Temple's bound by hand for the lowest S level of charges −2, −1, +6 with masses 8, 1, ∞

Particles 1, 2 and 3 have charges −2, −1, +6 and masses 8, 1, ∞, and move in continuous space. With ħ = 1,
H = p₁²/16 + p₂²/2 − 12/r₁ − 6/r₂ + 2/r₁₂,
where r₁ and r₂ are measured from particle 3.
The S sector has L = 0 and even parity. Its continuum starts at E∞ = −576, the 1s energy of the pair (1, 3). Enclose its lowest level E₁ with a single exponential, relative to the binding energy B = E∞ − E₁.

Bounds are rounded outwards (lower ones down, upper ones up). Gaps and the final percentages come from the printed numbers.

The next level. Removing the positive term 2/r₁₂ lowers the first levels to −594 (1s1s), −580.5 (1s2s) and −578 (1s3s). On 1s1s and 1s2s, r₁₂ has the matrix D ≈ [0.25065, −0.092982; −0.092982, 1.0002], and by Cauchy–Schwarz 1/r₁₂ is at least the operator that is D⁻¹ on them and 0 elsewhere (Bazley's projection). Adding 2D⁻¹ to their energies gives [−585.736, 0.768; 0.768, −578.429], with eigenvalues −585.816 and −578.349. 1s3s and the higher states stay put, so, rounding down, E₂ ≥ −578.35. With no level in between, (H − E₁)(H + 578.35) ≥ 0, which is Temple's E₁ ≥ ⟨H⟩ − σ²/(−578.35 − ⟨H⟩) for a state with ⟨H⟩ < −578.35 and variance σ².

An uncorrelated function. Take φ = exp(−96r₁ − 4r₂), with θᵢ the angle at particle i:
Hφ/φ = −584 − 2/r₂ + 2/r₁₂.
Here ⟨1/r₂⟩ = 4 and ⟨1/r₁₂⟩ = 3.987456, so ⟨H⟩ ≈ −584.0000 − 8.0000 + 7.9749 = −584.0251, which rounds up to −584.02. Also ⟨1/r₁₂²⟩ ≈ 31.46, ⟨1/r₂²⟩ = 32 and ⟨1/(r₂r₁₂)⟩ = 30.1056. The covariances of 1/r₂ and 1/r₁₂ are
[16.00, 14.16; 14.16, 15.56].
Weighted by the coefficients in Hφ/φ, the diagonal gives 64.00 + 62.24 and the cross terms −113.28, so σ² ≈ 13.0. Subtracting 13.0/5.67 gives −586.32 ≤ E₁ ≤ −584.02.

A correlated function. Take φ = exp(−96r₁ − 4.2r₂ + 0.2r₁₂):
Hφ/φ = −584.8425 − 1.8/r₂ + 1.775/r₁₂ + 2.4 cos θ₁ + 0.84 cos θ₂.
Here ⟨1/r₂⟩ ≈ 4.001, ⟨1/r₁₂⟩ ≈ 3.987, ⟨cos θ₁⟩ ≈ 0.04361 and ⟨cos θ₂⟩ ≈ 0.9969, so ⟨H⟩ ≈ −584.843 − 7.202 + 7.077 + 0.105 + 0.837 = −584.026, which rounds up to −584.02. The covariances of 1/r₂, 1/r₁₂, cos θ₁ and cos θ₂ are
[16.02, 14.16, 0.1475, −0.04386; 14.16, 15.54, −0.001870, −0.04275; 0.1475, −0.001870, 0.3329, −4.453e-4; −0.04386, −0.04275, −4.453e-4, 4.200e-4].
Weighted by the coefficients in Hφ/φ, the diagonal gives 51.9 + 49.0 + 1.9 + 0.0003 and the cross terms −91.8, so σ² ≈ 11.0. Subtracting 11.0/5.67 gives −585.97 ≤ E₁ ≤ −584.02.

For scale, a separate calculation with 111 Hylleraas terms gives −584.02882 ≤ E₁ ≤ −584.02841, whose upper end gives B ≈ 8.03. These are several choices of exp(−αr₁ − βr₂ + γr₁₂), some tuned on a coarse grid:
choice | α, β, γ | E₁ ≤ | σ² | E₁ ≥ | gap/B
hydrogenic | 96, 6, 0 | −582.08 | 136.7 | −618.8 | 4.6
tuned for ⟨H⟩ at γ = 0 | 96, 4, 0 | −584.02 | 13.0 | −586.32 | 0.29
tuned for Temple at γ = 0 | 96, 4, 0 | −584.02 | 13.0 | −586.32 | 0.29
tuned for ⟨H⟩ | 96, 4, 0 | −584.02 | 13.0 | −586.32 | 0.29
tuned for Temple | 96, 4.2, 0.2 | −584.02 | 11.0 | −585.97 | 0.24
exact cusps | 96, 6, 16/9 | −583.81 | 151 | −611.5 | 3.4

One more term, ψ = (1 + t f) exp(−96r₁ − 4.2r₂ + 0.2r₁₂), with t chosen for the lower bound:
f | t | E₁ ≤ | σ² | E₁ ≥ | gap/B
r₁₂² | −0.11 | −584.02 | 10.5 | −585.88 | 0.23
r₁r₂ cos θ₃ | 0.35 | −584.02 | 9.94 | −585.78 | 0.22
r₂² | 1.5 | −583.53 | 10.8 | −585.62 | 0.26
The table leaves out f = r₁₂, (r₁ − r₂)², r₁r₂, r₁, r₂ and (r₁₂ − r₂), each of which removes under 3% of the lower bound's error. For f = r₂², in Lehmann's form, E₁ ≥ −578.35 + ‖(H + 578.35)ψ‖²/⟨ψ|H + 578.35|ψ⟩ ≈ −578.35 − (43.24 + 12.77t + 1.728t²)/(5.675 + 2.118t + 0.1214t²), which at t = 1.5 is at least −585.62.

Measured from −584.02841, that function's upper bound is 6.2% of B higher and its lower bound 20% lower, against 120% without repulsion. Bazley's small matrix itself gives E₁ ≥ −585.82, which is 22% lower.